Ising model on the hcp lattice, with J₁, J₁′, J₂, J₄, J₄′ and J₆

The infinite hcp lattice consists of the integer points (x, y, z) with x − y ≡ 0 mod 3 for even z and x − y ≡ 1 mod 3 for odd z, with metric R² = x² + xy + y² + 2z². Each site has a spin σ = ±1, and H = Σ J σᵢσⱼ, counting each pair once, with couplings labelled by symmetry class.

class | R² | example | pairs per site
1 | 3 | (0,0,0) to (1,1,0), Δz = 0 | 3
1′ | 3 | (0,0,0) to (1,0,1), Δz = ±1 | 3
2 | 6 | (0,0,0) to (0,2,1) | 3
4 | 9 | (0,0,0) to (2,1,1), Δz = ±1 | 6
4′ | 9 | (0,0,0) to (3,0,0), Δz = 0 | 3
6 | 12 | (0,0,0) to (2,2,0) | 3

Bound the ground-state energy per site, E₀, for (J₁, J₁′, J₂, J₄, J₄′, J₆) = (−10, 1, −8, 4, −3, 8), (5, −5, −2, 1, 1, 1), (10, −9, −8, 9, 7, 8) and (10, 5, −5, 9, −4, 11).

With spatial averages C = ⟨σᵢσⱼ⟩, the energy per site is E = 3J₁C₁ + 3J₁′C₁′ + 3J₂C₂ + 6J₄C₄ + 3J₄′C₄′ + 3J₆C₆. An inequality that holds in every state of a small cluster can be averaged over all the cluster's symmetry images. That makes it a linear constraint on these moments in any configuration, periodic or not. Below, a, b, c, … are the values on a cluster's sites, in order, and brackets give the classes of their pairs. Each step adds a constraint that the last optimum violates, and minimizes E again. The steps were picked from a wider search, with the final certificate known.

For (−10, 1, −8, 4, −3, 8), E = −30C₁ + 3C₁′ − 24C₂ + 24C₄ − 9C₄′ + 24C₆. Term by term, E ≥ −114 at the moments (C₁, C₁′, C₂, C₄, C₄′, C₆) = (1, −1, 1, −1, 1, −1).
On the right triangle a (0,0,0), b (2,1,1), c (0,2,1) [bc in class 1; ac in 2; ab in 4], ⟨(a+b−c)²⟩ = 3 − 2C₁ − 2C₂ + 2C₄ ≥ 1, as the sum is odd, so L₁ = 1 − C₁ − C₂ + C₄ ≥ 0. It was −2 at the last optimum; now linear programming gives E ≥ −66 at (1, −1, 1, 1, 1, −1).
On the equilateral triangle a (4,−2,0), b (0,0,0), c (2,2,0) [all pairs in class 6], (a+b+c)² ≥ 1 gives L₂ = 1 + 3C₆ ≥ 0. It was −2; now E ≥ −50 at (1, −1, 1, 1, 1, −1/3).
On (0,0,0), (1,1,0), (2,2,0) [ab, bc in 1; ac in 6], (a−b+c)² ≥ 1 gives L₃ = 1 − 2C₁ + C₆ ≥ 0. It was −4/3; now E ≥ −46 at (1/3, −1, 1, 1/3, 1, −1/3).
On (0,0,0), (3,0,0), (0,2,1) [ac in 2; bc in 4; ab in 4′], (b+c−a)² ≥ 1 gives L₄ = 1 − C₂ + C₄ − C₄′ ≥ 0. It was −2/3; now E ≥ −40 at (1/3, −1, 1, 1/3, 1/3, −1/3).
On (0,0,0), (1,1,0), (0,2,1) [ab in 1; bc in 1′; ac in 2], (b+c−a)² ≥ 1 gives L₅ = 1 − C₁ + C₁′ − C₂ ≥ 0. It was −4/3, but (1/3, −1, −1/3, −1, 1/3, −1/3) still reaches −40.
On (−2,1,0), (0,3,0), (1,0,1) [ac, bc in 4; ab in 6], (a+b+c)² ≥ 1 gives L₆ = 1 + 2C₄ + C₆ ≥ 0. It was −4/3; now E ≥ −38 at (1/3, −1/3, 1/3, −1/3, 1/3, −1/3).
On a (0,0,0), b (3,0,0), c (2,−2,1), d (1,0,1), e (0,2,1) [cd, de in 1; ad in 1′; ac, ae, bd in 2; bc, be in 4; ab in 4′; ce in 6], ⟨(b+c+e−a−d)²⟩ = 5 − 4C₁ + 2C₁′ − 6C₂ + 4C₄ − 2C₄′ + 2C₆ ≥ 1, so L₇ = 2 − 2C₁ + C₁′ − 3C₂ + 2C₄ − C₄′ + C₆ ≥ 0. It was −4/3; now E ≥ −34 at (1/3, 1, 1/3, −1/3, 1/3, −1/3).
On a (0,0,0), b (−1,2,0), c (0,3,0), d (1,0,1), e (2,1,1) [ab, bc, de in 1; ad in 1′; bd, ce in 2; ae, be, cd in 4; ac in 4′], ⟨(a+b−c−d+e)²⟩ = 5 − 2C₁ − 2C₁′ − 4C₂ + 6C₄ − 2C₄′ ≥ 1, so L₈ = 2 − C₁ − C₁′ − 2C₂ + 3C₄ − C₄′ ≥ 0. It was −4/3; now E ≥ −30 at (1/3, 1/9, −1/9, −1/3, 7/9, −1/3).
The certificate is E + 30 = 3L₂ + (15/2)L₃ + (3/2)L₆ + 6L₇ + 3L₈, in which no term is negative. From above, a search of periodic cells suggests σ = −1 only where x − y + 2z ≡ 0, 1 mod 4 (8-site cell). Per cell 8 of 24, 8 of 24, 8 of 24, 32 of 48, 16 of 24 and 16 of 24 pairs are antiparallel, and the moments are (1/3, 1/3, 1/3, −1/3, −1/3, −1/3), so E₀ = −30.
Relative to the ordering energy (a uniformly random configuration’s energy minus this one’s), 30, the gap went 280%, 120%, 67%, 53%, 33%, 33%, 27%, 13%, 0, and dropping one constraint reopens it to 20% (L₂), 33% (L₃), 6.7% (L₆), 27% (L₇) or 13% (L₈). The simpler choice of σ = −1 only where z ≡ 1 mod 2 (2-site cell) has moments (1, −1, −1, −1, 1, 1), so the certificate's nonzero term is L₂ = 4, and it lies 3·4 = 12 above the lower bound.

For (5, −5, −2, 1, 1, 1), E = 15C₁ − 15C₁′ − 6C₂ + 6C₄ + 3C₄′ + 3C₆. With L₁ to L₈, E ≥ −42 at (−1, 1, 1, −1/3, −1, −1/3).
On (0,0,0), (1,1,0), (1,0,1) [ab in 1; ac, bc in 1′], (a+b−c)² ≥ 1 gives L₉ = 1 + C₁ − 2C₁′ ≥ 0. It was −2; now E ≥ −27 at (−1, 0, 1, −2/3, −1, 1/3).
On a (0,0,0), b (1,1,0), c (−1,2,0), d (1,0,1), e (0,2,1) [ab, ac, bc, de in 1; ad, bd, be, ce in 1′; ae, cd in 2], ⟨(a+b+c−d−e)²⟩ = 5 + 8C₁ − 8C₁′ − 4C₂ ≥ 1, so L₁₀ = 1 + 2C₁ − 2C₁′ − C₂ ≥ 0. It was −2; now E ≥ −15 at (−1, 0, −1, −1, −1, 1).
On a (2,−1,0), b (0,0,0), c (3,0,0), d (1,0,1), e (0,2,1) [ab, ac, de in 1; ad, bd in 1′; be, cd in 2; ae, ce in 4; bc in 4′], ⟨(a+b+c−d+e)²⟩ = 5 + 2C₁ − 4C₁′ + 4C₄ + 2C₄′ ≥ 1, so L₁₁ = 2 + C₁ − 2C₁′ + 2C₄ + C₄′ ≥ 0. It was −2; now E ≥ −14 at (−1, −1/3, −1/3, −1/3, −1, −1/3).
On a (1,−2,0), b (2,−1,0), c (0,0,0), d (3,0,0), e (1,1,0), f (−1,2,0), g (1,0,1) [ab, ac, bc, bd, be, ce, cf, de, ef in 1; bg, cg, eg in 1′; ag, dg, fg in 2; ae, bf, cd in 4′; ad, af, df in 6], ⟨(a+b+c+d+e+f−g)²⟩ = 7 + 18C₁ − 6C₁′ − 6C₂ + 6C₄′ + 6C₆ ≥ 1, so L₁₂ = 1 + 3C₁ − C₁′ − C₂ + C₄′ + C₆ ≥ 0. It was −8/3; now E ≥ −34/3 at (1/9, 5/9, 1/9, −1/3, −1/3, −1/3).
The certificate is E + 34/3 = (1/3)L₂ + L₆ + 5L₁₀ + 2L₁₁ + L₁₂. Take σ = −1 only where x + y ≡ 0, 1, 2 mod 6 (12-site cell). Per cell 16 of 36, 8 of 36, 16 of 36, 48 of 72, 24 of 36 and 24 of 36 pairs are antiparallel, which matches the optimum, so E₀ = −34/3.
Relative to the ordering energy, 34/3, the gap went 271%, 138%, 32%, 24%, 0, and dropping one constraint reopens it to 1.1% (L₂), 9.4% (L₆), 16% (L₁₀), 24% (L₁₁) or 24% (L₁₂). For general couplings the multipliers are (3J₄′ + 3J₆ − 4J₁ − 2J₁′ − 4J₂ − 3J₄)/3 on L₂, 2J₁ + J₁′ + 2J₂ + 3J₄ − 3J₄′ on L₆, 3J₁ + 6J₂ − 3J₄′ on L₉, −2J₁ − J₁′ − 5J₂ on L₁₀, 3J₄′ − 2J₁ − J₁′ − 2J₂ on L₁₁ and 2J₁ + J₁′ + 2J₂ on L₁₂. Varying J₆ alone, the proof holds for J₆ ≥ 2/3. Below 2/3 the structure is beaten by σ = −1 only where 2x − 4y + 7z ≡ 0, 1, 2, 3, 6, 11 mod 14 (14-site cell), with moments (−1/7, 3/7, −1/7, −3/7, −1/7, −1/7).

For (10, −9, −8, 9, 7, 8), E = 30C₁ − 27C₁′ − 24C₂ + 54C₄ + 21C₄′ + 24C₆. With L₁ to L₁₂, E ≥ −384/7 at (−3/7, −5/7, 3/7, −1, −1, 1).
On (0,0,0), (−1,2,0), (2,1,1) [ab in 1; ac, bc in 4], (a+b+c)² ≥ 1 gives L₁₃ = 1 + C₁ + 2C₄ ≥ 0. It was −10/7; now E ≥ −597/11 at (1/11, 0, 4/11, −6/11, −1, 1/11).
On (0,0,0), (3,0,0), (0,3,0) [all pairs in class 4′], (a+b+c)² ≥ 1 gives L₁₄ = 1 + 3C₄′ ≥ 0. It was −2; now E ≥ −50 at (1/33, 13/33, 3/11, −5/11, −1/3, −1/11).
On a (0,0,0), b (−1,2,0), c (1,0,1), d (2,1,1), e (0,2,1) [ab, cd, ce, de in 1; ac, be in 1′; ae, bc in 2; ad, bd in 4], ⟨(a+b−c+d−e)²⟩ = 5 − 4C₁′ − 4C₂ + 4C₄ ≥ 1, so L₁₅ = 1 − C₁′ − C₂ + C₄ ≥ 0. It was −4/33; now E ≥ −436/9 at (−1/27, 1/3, 5/27, −13/27, −1/3, −1/27).
On a (0,0,0), b (−2,1,0), c (1,1,0), d (−1,2,0), e (0,3,0), f (1,0,1), g (−1,1,1), k (0,2,1) [ab, ac, ad, bd, cd, ce, de, fg, fk, gk in 1; af, ag, bg, cf, ck, dg, dk, ek in 1′; ak, cg, df in 2; bf, bk, ef, eg in 4; ae, bc in 4′; be in 6], ⟨(b+e+2f+g+k−a−c−d)²⟩ = 11 + 8C₁ − 12C₁′ − 8C₂ + 12C₄ − 4C₄′ + 2C₆ ≥ 1, so L₁₆ = 5 + 4C₁ − 6C₁′ − 4C₂ + 6C₄ − 2C₄′ + C₆ ≥ 0. It was −4/27; now E ≥ −434/9 at (−1/27, 7/27, 7/27, −13/27, −1/3, −1/27).
The certificate is E + 434/9 = (91/6)L₆ + (22/3)L₁₂ + 2L₁₃ + (50/9)L₁₄ + (32/3)L₁₅ + (3/2)L₁₆. Take σ = −1 only at (2,−1,0), (0,0,0), (4,1,0), (1,4,0), (0,−1,1), (1,0,1), (5,1,1), (1,3,1), with periods (0,0,2), (3,3,0), (−3,6,0) (18-site cell). Per cell 28 of 54, 20 of 54, 20 of 54, 80 of 108, 36 of 54 and 28 of 54 pairs are antiparallel, which matches the optimum, so E₀ = −434/9.
Relative to the ordering energy, 434/9, the gap went 14%, 13%, 3.7%, 0.46%, 0, and dropping one constraint reopens it to 12% (L₆), 12% (L₁₂), 1.3% (L₁₃), 13% (L₁₄), 0.84% (L₁₅) or 0.46% (L₁₆). The simpler choice of σ = −1 only where x + y ≡ 0, 1, 2 mod 6 (12-site cell) has moments (1/9, 5/9, 1/9, −1/3, −1/3, −1/3), so the certificate's nonzero term is L₁₃ = 4/9, and it lies 2·(4/9) = 8/9 above the lower bound.

For (10, 5, −5, 9, −4, 11), E = 30C₁ + 15C₁′ − 15C₂ + 54C₄ − 12C₄′ + 33C₆. With L₁ to L₁₆, E ≥ −67 at (−19/21, −1, −1/21, −1/21, 1, −1/3).
On the sites of L₉, (a+b+c)² ≥ 1 gives L₁₇ = 1 + C₁ + 2C₁′ ≥ 0. It was −40/21; now E ≥ −53 at (−1/3, −1/3, 1/3, −1/3, 1/3, −1/3).
On a (0,0,0), b (1,1,0), c (−1,2,0), d (0,−1,1), e (2,1,1) [ab, ac, bc in 1; ad, be in 1′; ae, bd, cd, ce in 4; de in 6], ⟨(a+b+c+d+e)²⟩ = 5 + 6C₁ + 4C₁′ + 8C₄ + 2C₆ ≥ 1, so L₁₈ = 2 + 3C₁ + 2C₁′ + 4C₄ + C₆ ≥ 0. It was −4/3; now E ≥ −1367/33 at (−13/99, 1/33, 31/99, −1/3, 35/99, −1/3).
On a (2,−1,0), b (0,0,0), c (3,0,0), d (1,1,0), e (−1,2,0), f (2,−2,1), g (0,−1,1), k (2,1,1), l (0,2,1), add these lines, whose means follow the arrows:
  ac + be + cd + de − fg − 2(ab + kl) → −C₁
  2(af + bg) − (ck + el) → 2C₁′
  −2(ag + ak + bf + bl) → −8C₂
  2(al + bk + cf + eg) + cl + df + dg + ek → 12C₄
  −(ae + bc) − 2(fk + gl) → −6C₄′
  2(fl + gk) + ce → 5C₆
Over 2⁹ states the least sum is −8, so L₁₉ = 8 − C₁ + 2C₁′ − 8C₂ + 12C₄ − 6C₄′ + 5C₆ ≥ 0. It was −208/99; now E ≥ −1897/47 at (−59/141, 3/47, 5/141, −19/141, 39/47, −1/3).
On (0,0,0), (1,1,0), (−1,2,0) [all pairs in class 1], (a+b+c)² ≥ 1 gives L₂₀ = 1 + 3C₁ ≥ 0. It was −12/47; now E ≥ −281/7 at (−1/3, 1/7, −5/21, −5/21, 1, −1/3).
On a (0,0,0), b (0,3,0), c (1,0,1), d (−1,1,1), e (0,2,1) [cd, ce, de in 1; ac, ad, be in 1′; ae in 2; bc, bd in 4; ab in 4′], ⟨(b+c+d+e−a)²⟩ = 5 + 6C₁ − 2C₁′ − 2C₂ + 4C₄ − 2C₄′ ≥ 1, so L₂₁ = 2 + 3C₁ − C₁′ − C₂ + 2C₄ − C₄′ ≥ 0. It was −8/21; now E ≥ −39 at (−1/3, −1/9, −1/9, −1/9, 1, −1/3).
The certificate is E + 39 = 6L₂ + (15/2)L₁₈ + (3/2)L₁₉ + 3L₂₁. Take σ = −1 only where 2x + 3z ≡ 0, 1, 5 mod 6 (6-site cell). Per cell 12 of 18, 10 of 18, 10 of 18, 20 of 36, 0 of 18 and 12 of 18 pairs are antiparallel, which matches the optimum, so E₀ = −39.
Relative to the ordering energy, 39, the gap went 72%, 36%, 6.2%, 3.5%, 2.9%, 0, and dropping one constraint reopens it to 28% (L₂), 24% (L₁₈), 6.2% (L₁₉) or 2.9% (L₂₁). The simpler choice of σ = −1 only where x + y ≡ 0 mod 2 (4-site cell, B19 order) has moments (−1/3, −1/3, 1, −1/3, −1/3, 1), so the certificate's nonzero terms are L₂ = 4 and L₁₉ = 8/3, and it lies 6·4 + (3/2)·(8/3) = 28 above the lower bound.

The searches whose results were kept took 0.3 s, with candidate clusters and inequalities already listed.